Closed-walk bounds for the Γ-matrix Kitaev model on a bond-depleted pyrochlore lattice, K = (1, 1, 3, 1)

Spins 3/2, each with five anticommuting Hermitian matrices Γ that square to 1, sit on an infinite pyrochlore lattice with 1/3 of its bonds removed. Its 3D cell has eight sites (A1 to A4, B1 to B4), and A4(0,0,1) is A4 shifted by (0,0,1) cells. Each cell's 16 bonds form four symmetry classes:
class 1, K₁ = 1: A1–B1, A2–B4, A3–B2, A4–B3 (making dimers)
class 2, K₂ = 1: A1–A2, A1–A3, A2–A4, A3–A4(0,0,1) (making chains)
class 3, K₃ = 3: A1–B2, A2–B1, A3–B3(0,0,1), A4–B4 (making dimers)
class 4, K₄ = 1: A1–B1(1,0,0), A2–B4(0,−1,0), A3–B2(0,1,0), A4–B3(−1,0,0) (making dimers)
A site uses a different Γ for each of its bonds in H = Σ K ΓᵢΓⱼ. Bound the ground-state energy per site, e, without assuming a flux sector.

Bounds are rounded outwards (lower ones down, upper ones up). Gaps come from the printed bounds.

Kitaev's mapping turns H into free Majorana fermions with conserved bond signs uᵢⱼ = −uⱼᵢ = ±1. For the best signs, e = −⟨|ε|⟩/2, averaged over the eigenvalues ε of Mᵢⱼ = iKuᵢⱼ. Row sums show |ε| ≤ 7. The moments μₙ = ⟨εⁿ⟩ count closed walks, and odd loops cancel against their reverses. Let w₁, w₂, w₃, w₄, w₅ be the mean product of iu around these loops, from −1 (π flux) to 1:
w₁: A1–A2–A4–B4–A2(0,1,0)–A1(0,1,0)–B2(0,1,0)–A3, four octagons a cell
w₂: A1–A2–B4–A2(0,1,0)–B1(0,1,0)–A1(0,1,0)–B2(0,1,0)–A3, four octagons a cell
w₃: A1–A3–B2(0,1,0)–A1(0,1,0)–A2(0,1,0)–B4–A2–B1, four octagons a cell
w₄: A1–B1–A2–A4–B3–A4(1,0,0)–A2(1,0,0)–B1(1,0,0), four octagons a cell
w₅: A1–A2–A4–B3–A4(1,0,0)–A2(1,0,0)–A1(1,0,0)–B1(1,0,0), four octagons a cell
With ΣK² = 13 at A1 and 11 at B1,
  μ₂ = 12
  μ₄ = 206
  μ₆ = 4137
  μ₈ = 89790 + 72w₁ + 72w₂ + 72w₃ + 72w₄ + 8w₅
  μ₁₀ = 2039752 + 6750w₁ + 6570w₂ + 6570w₃ + 6570w₄ + 830w₅ + 5760v
where −1 ≤ v ≤ 1 averages the 64 further loops a cell that 10 steps can trace.

Cauchy–Schwarz gives e ≥ −√μ₂/2 ≥ −1.7321. An even polynomial that touches t = |ε| from above at 5/2 and 9/2 uses more:
  488025 + 142684t² − 4112t⁴ + 64t⁶ − 493920t = (2t − 5)²(2t − 9)²(241 + 56t + 4t²) ≥ 0.
Averaging gives 493920⟨|ε|⟩ ≤ 1617929 for any flux. So e ≥ −1617929/987840 > −1.6379.

For a trial sector, take u = 1 along each bond as listed, but −1 on A1–B1(1,0,0) and A4–B3(−1,0,0), repeated in every cell. Then w₁ = 1, w₂ = 0, w₃ = 0, w₄ = 1 and w₅ = 1, and this sector has μ₄ = 206 and μ₆ = 4137. Hölder's inequality gives e ≤ −√(μ₂³/μ₄)/2 ≤ −1.4481, and polynomials under |ε| of degree 8, 12 and 32 give −1.5741, −1.6091 and −1.6239. An uncertified band sum is −1.6244.

Any even polynomial above |ε| on [0, 7] bounds e from below once every loop is given its worst flux. A linear program picks one of each degree, and Sturm's theorem checks it. The last two columns describe the uncertified optimum, and like the gap they use the loop relations.
degree | loop types | e ≥ | with loop relations | relative gap to −1.6239 | touches at t | w₁, w₂, w₃, w₄
2 | 0 | −1.7321 | −1.7321 | 6.7% | 3.5 | –
4 | 0 | −1.6887 | −1.6887 | 4.0% | 3.2, 7.0 | –
6 | 0 | −1.6371 | −1.6371 | 0.81% | 2.3, 4.6 | –
8 | 5 | −1.6341 | −1.6341 | 0.63% | 2.2, 4.5, 7.0 | −1, −1, −1, −1
10 | 21 | −1.6282 | −1.6281 | 0.26% | 2.0, 3.9, 5.0 | 1, −1, −0.45, 1
12 | 88 | −1.6276 | −1.6272 | 0.20% | 1.9, 3.7, 4.9, 7.0 | 0.45, 0.37, 0.23, 0.48
14 | 530 | −1.6262 | −1.6257 | 0.11% | 1.7, 3.1, 4.4, 5.2 | 0.23, 0.24, 0.20, 0.32
The 6394 loop relations at degree 14 are among the linear inequalities that follow when two loops' signs fix that of a third.

The best lower bound is the table's entry for degree 14 with loop relations, from a separate polynomial that isn't printed. So −1.6257 ≤ e ≤ −1.6239. The 0.0018 between the bounds is too wide for this energy argument to fix the sign of w₁, w₂ or w₃. Only w₁, w₂ and w₃ were tested in this way.